The order of the low levels of HeH₃³⁺ (line, R = 1.5 bohr)

Two electrons move in the continuum around fixed nuclei: He, H(1), H(2) and H(3) lie on a line in that order, with spacing R, where R = 1.5. In atomic units Ĥ = h₁ + h₂ + 1/r₁₂, with h = −∇²/2 − 2/r_He − 1/r_H(1) − 1/r_H(2) − 1/r_H(3). Energies omit the nuclear repulsion, 2·1/1.5 + 2/1.5 + 1/3 + 2/3 + 2/4.5 ≈ 4.111. The point group is C∞v, of whose rotations about the z axis only multiples of 45° are used to sort the states. Levels are numbered 1¹Σ⁺, 2¹Σ⁺, … in each sector. How much of their order can be proved?

Bounds are rounded outwards (lower ones down, upper ones up). Gaps come from the printed numbers.

The states of h below −0.8 are counted by the eigenvalues above 1 of its Birman–Schwinger kernel. Expanding that in 1540 Sturmians, with a bound on the rest, shows that eigenvalue number 18 is at most 0.96, so there are only 17: 7×σ + 4×π + δ. Gaussian orbitals |i⟩ approximate those, and 5×σ + 3×π + δ more allow for correlation. Bounds on their residuals prove h ≥ Σ eᵢ|i⟩⟨i| − 0.8(1 − P), where P projects on all 30. These are the main ones used below, with their radius about the centre of charge, their mean inverse distance from each kind of centre (which shows where they sit) and their e:

orbital | √⟨r²⟩ | ⟨1/r_He⟩ | ⟨1/r_H(1)⟩ | ⟨1/r_H(2)⟩ | ⟨1/r_H(3)⟩ | e
1σ | 1.79 | 1.85 | 0.82 | 0.38 | 0.24 | −3.2941
2σ | 1.55 | 0.61 | 0.92 | 1.03 | 0.52 | −2.5122
3σ | 2.19 | 0.53 | 0.78 | 0.75 | 0.81 | −1.9570
1π | 2.17 | 0.54 | 0.60 | 0.44 | 0.29 | −1.5985
4σ | 2.9 | 0.44 | 0.54 | 0.63 | 0.70 | −1.3396
5σ | 3.0 | 0.50 | 0.43 | 0.43 | 0.29 | −1.3002

Without repulsion a configuration has its bare energy, the sum of its e. A state with an electron outside P is only known to lie above −3.2941 − 0.8 = −4.0941, a ceiling on every bound from these orbitals. Bazley's projection restores part of the repulsion: by Cauchy–Schwarz, 1/r₁₂ is at least the operator that is (Q r₁₂ Q)⁻¹ on a set Q of configurations and 0 elsewhere, so that replacement lowers every level. Here Q holds all 900 products, and the true Ĥ in the same space gives upper bounds (25 s). Each gap is relative to the level's distance below the one-electron ion at −3.294.

level | leading configuration (uncertified) | its bare energy | lower | upper | gap
1¹Σ⁺ | (1σ)² 76% | −3.2941 − 3.2941 = −6.5882 | −5.673 | −5.628 | 1.9%
1³Σ⁺ | 1σ 2σ 95% | −3.2941 − 2.5122 = −5.8063 | −5.394 | −5.390 | 0.19%
2¹Σ⁺ | 1σ 2σ 60% | −3.2941 − 2.5122 = −5.8063 | −5.268 | −5.235 | 1.7%
2³Σ⁺ | 1σ 3σ 90% | −3.2941 − 1.9570 = −5.2511 | −4.849 | −4.842 | 0.45%
3¹Σ⁺ | 1σ 3σ 64% | −3.2941 − 1.9570 = −5.2511 | −4.732 | −4.694 | 2.7%
1³Π | 1σ 1π 88% | −3.2941 − 1.5985 = −4.8926 | −4.452 | −4.446 | 0.52%
1¹Π | 1σ 1π 79% | −3.2941 − 1.5985 = −4.8926 | −4.425 | −4.417 | 0.71%
4¹Σ⁺ | (2σ)² 88% | −2.5122 − 2.5122 = −5.0244 | −4.397 | −4.372 | 2.3%
3³Σ⁺ | 1σ 4σ 66% | −3.2941 − 1.3396 = −4.6337 | −4.273 | −4.259 | 1.5%
4³Σ⁺ | 1σ 5σ 65% | −3.2941 − 1.3002 = −4.5943 | −4.220 | −4.205 | 1.6%
5¹Σ⁺ | 1σ 5σ 57% | −3.2941 − 1.3002 = −4.5943 | −4.218 | −4.192 | 2.9%

The same calculation puts every other level at −4.187 or above, so exactly 5·1 + 1·2 + 4·3 + 1·6 = 25 states lie lower, counting each level's spin and spatial degeneracy. The proved order is 1¹Σ⁺ < 1³Σ⁺ < 2¹Σ⁺ < 2³Σ⁺ < 3¹Σ⁺ < 1³Π < 1¹Π < 4¹Σ⁺ < 3³Σ⁺ < {4³Σ⁺, 5¹Σ⁺}, with overlapping enclosures in braces. Repulsion puts 1¹Π below 4¹Σ⁺, although 1σ 1π starts 0.1318 above (2σ)².

Separate Temple–Lehmann bounds with correlated Gaussians narrow 1¹Σ⁺ to [−5.632647, −5.632487], 1³Σ⁺ to [−5.391079, −5.390971] and 1³Π to [−4.448386, −4.447598].

Where one configuration makes up at least half of both a triplet and a singlet of the same symmetry, the best of these enclosures test Hund's rule. The means are those of the pure configuration in each spin:

configuration | levels | ⟨r₁₂⟩ | ⟨1/r₁₂⟩ | singlet − triplet | lower level
1σ 2σ | 1³Σ⁺, 2¹Σ⁺ | 2.58, 2.28 | 0.449, 0.643 | [0.122971, 0.156079] | triplet
1σ 3σ | 2³Σ⁺, 3¹Σ⁺ | 3.06, 2.92 | 0.421, 0.561 | [0.110, 0.155] | triplet
1σ 1π | 1³Π, 1¹Π | 2.38, 2.22 | 0.498, 0.586 | [0.022598, 0.031386] | triplet
1σ 5σ | 4³Σ⁺, 5¹Σ⁺ | 2.93, 2.90 | 0.404, 0.467 | [−0.013, 0.028] | undecided